Stability against breakup of α α p̄ π⁻ μ⁻

Five point charges move in continuous three-dimensional space, with H = Σ pᵢ²/2mᵢ + Σᵢ<ⱼ qᵢqⱼ/rᵢⱼ and ħ = 1. Particles 1 to 5 are α, α, p̄, π⁻, μ⁻, with charges +2, +2, −1, −1, −1 and masses 35.28, 35.28, 8.88, 1.321, 1 in muon masses, so that energies are in muonic hartree. Only Coulomb forces act, and nothing decays. E is the bottom of the spectrum, at zero total momentum, with identical particles symmetric in space. Labels such as 13 name groups of particles. Is there a bound state, and by how much?

All bounds are rounded outwards (lower ones down, upper ones up), with T and the required −V rounded up. Percentages come from the printed numbers and, except the first trial function's, are rounded down.

By the HVZ theorem the continuum starts at the lowest breakup into two fragments. A trial energy proves binding only against lower bounds on those. A fragment with no attraction counts as 0, and a pair with attraction −g/r and ν = 1/mᵢ + 1/mⱼ has −g²/(2ν). Triples are bounded below by a verified local energy (Barta) or by their pairs, and quadruples by a splitting into triples. Upper bounds come from Gaussians or from their own breakups. Rounded outwards:
13 (α p̄), 23: g = 2, ν = 1/35.28 + 1/8.88, energy [−14.1887, −14.1886]
14 (α π⁻), 24: g = 2, ν = 1/35.28 + 1/1.321, energy [−2.5467, −2.5466]
15 (α μ⁻), 25: g = 2, ν = 1/35.28 + 1, energy [−1.9449, −1.9448]
123 (α α p̄): [−14.2092, −14.1886], not shown to be below its pair 13
124 (α α π⁻): [−2.5508, −2.5466], not shown to be below its pair 14
125 (α α μ⁻): [−1.9476, −1.9448], not shown to be below its pair 15
134 (α p̄ π⁻), 234: [−14.8783, −14.8490], at least 4.6% below its pair 13
135 (α p̄ μ⁻), 235: [−14.7128, −14.6860], at least 3.5% below its pair 13
145 (α π⁻ μ⁻), 245: [−3.2975, −3.2916], at least 29% below its pair 14
1234 (α α p̄ π⁻): [−17.2780, −16.7353]
1235 (α α p̄ μ⁻): [−16.7375, −16.1335]
1245 (α α π⁻ μ⁻): [−4.7951, −4.4915]
1345 (α p̄ π⁻ μ⁻), 2345: [−14.9154, −14.8490]

The breakups, up to symmetry, are:
fragments | their charges | energy
145 + 23 | 0, +1 | [−17.4862, −17.4802]
135 + 24 | 0, +1 | [−17.2595, −17.2326]
134 + 25 | 0, +1 | [−16.8232, −16.7938]
1234 + 5 | +2, −1 | [−17.2780, −16.7353]
1235 + 4 | +2, −1 | [−16.7375, −16.1335]
1345 + 2 | −1, +2 | [−14.9154, −14.8490]
123 + 45 | +3, −2 | [−14.2092, −14.1886]
1245 + 3 | +2, −1 | [−4.7951, −4.4915]
124 + 35 | +3, −2 | [−2.5508, −2.5466]
125 + 34 | +3, −2 | [−1.9476, −1.9448]
345 + 12 | −3, +4 | 0
The lowest is 145 + 23.

A first trial function is exp(−Σ aᵢⱼrᵢⱼ²), with a₁₃ = a₂₃ = 7.5, a₁₄ = a₂₄ = 1.1, a₁₅ = a₂₅ = 0.58 and the rest zero. Its kinetic energy is (3/2)Σaν ≈ (3/2)(2 × 7.5 × 0.1410 + 2 × 1.1 × 0.7853 + 2 × 0.58 × 1.028) ≈ 7.55. Each ⟨1/r⟩ is √(8/(πΩ)), where Ω is the pair's resistance in a network of conductances aᵢⱼ: Ω₁₂ = 0.2179, Ω₁₃ = Ω₂₃ = 0.1211, Ω₁₄ = Ω₂₄ = 0.5090, Ω₁₅ = Ω₂₅ = 0.9165, Ω₃₄ = 0.5212, Ω₃₅ = 0.9287, Ω₄₅ = 1.317. The potential energy is 4 × 3.419 − 4 × 4.586 − 4 × 2.237 − 4 × 1.667 + 2.210 + 1.656 + 1.391 ≈ −15.03. The total, about −7.48, is 57% short of −17.4862.

Sums of such Gaussians, symmetrized and with every aᵢⱼ locally optimized as a random search adds terms, under a growing cap on their widths, give in ball arithmetic the upper bounds U. Margins are relative, and rounded down.
Gaussians | U | margin below −17.4862 | below −17.4802 (no proof) | seconds
1 | −14.70 | −16.0% | −16.0% | 0.1
4 | −17.01 | −2.73% | −2.69% | 0.5
12 | −17.39 | −0.551% | −0.517% | 1.5
35 | −17.4710 | −0.0870% | −0.0527% | 2.9
100 | −17.4794 | −0.0389% | −0.00458% | 7.1
300 | −17.5127 | 0.151% | 0.185% | 33

U first passes −17.4862 with 300 Gaussians. The system is bound, by at least 0.0265. A separate splitting of H into triples gives E ≥ −21.090, so the binding energy is at most 3.61.

In the last trial state (⟨1/r⟩ is rounded so as to raise the energy, and ⟨r⟩ is uncertified):
pairs | qᵢqⱼ | ⟨1/r⟩ | ⟨r⟩ | ⟨r⟩ of the pair alone
12 | +4 | 0.56980 | 1.96 | –
13, 23 | −2 | 7.3763 | 1.03 | 0.106
14, 24 | −2 | 1.4597 | 1.34 | 0.589
15, 25 | −2 | 1.0680 | 1.52 | 0.771
34 | +1 | 0.61858 | 2.00 | –
35 | +1 | 0.70700 | 1.92 | –
45 | +1 | 0.98629 | 1.38 | –
Its potential energy is thus V ≤ −35.024, and its kinetic energy is found to be T ≤ 52.547/m₁ + 52.547/m₂ + 100.60/m₃ + 2.7167/m₄ + 1.1492/m₅. For other masses the same state, best dilated, gives E ≤ −V²/(4T). That proves binding if it's below each breakup whose fragments don't have opposite charges, since a 1/r tail binds any that do. For a fragment of three or more, lighter particles keep the lower bound, and ones f times as heavy at worst multiply it by f. For example:
change | T | E ≤ | those breakups ≥ | verdict
m₁ × 0.97 | 17.560 | −17.464 | −17.487 (145 + 23) | undecided
m₁ × 1.03 | 17.471 | −17.553 | −17.701 (135 + 24) | undecided
m₃ × 0.97 | 17.864 | −17.166 | −17.260 (135 + 24) | undecided
m₃ × 1.03 | 17.184 | −17.846 | −17.825 (13 + 245) | bound
m₄ × 0.97 | 17.578 | −17.446 | −17.487 (13 + 245) | undecided
m₄ × 1.03 | 17.454 | −17.570 | −17.586 (13 + 245) | undecided
m₅ × 0.97 | 17.549 | −17.475 | −17.487 (13 + 245) | undecided
m₅ × 1.03 | 17.480 | −17.544 | −17.701 (135 + 24) | undecided
m₁ and m₂ × 0.97 | 17.606 | −17.418 | −17.399 (13 + 245) | bound
m₁ and m₂ × 1.03 | 17.427 | −17.597 | −17.704 (135 + 24) | undecided
At the original masses it's enough that −V ≥ 35.001 > √(4 × 17.514 × 17.4862). The repulsions add up to at most 4.592 and can only raise thresholds, so they could all be 0.50% stronger.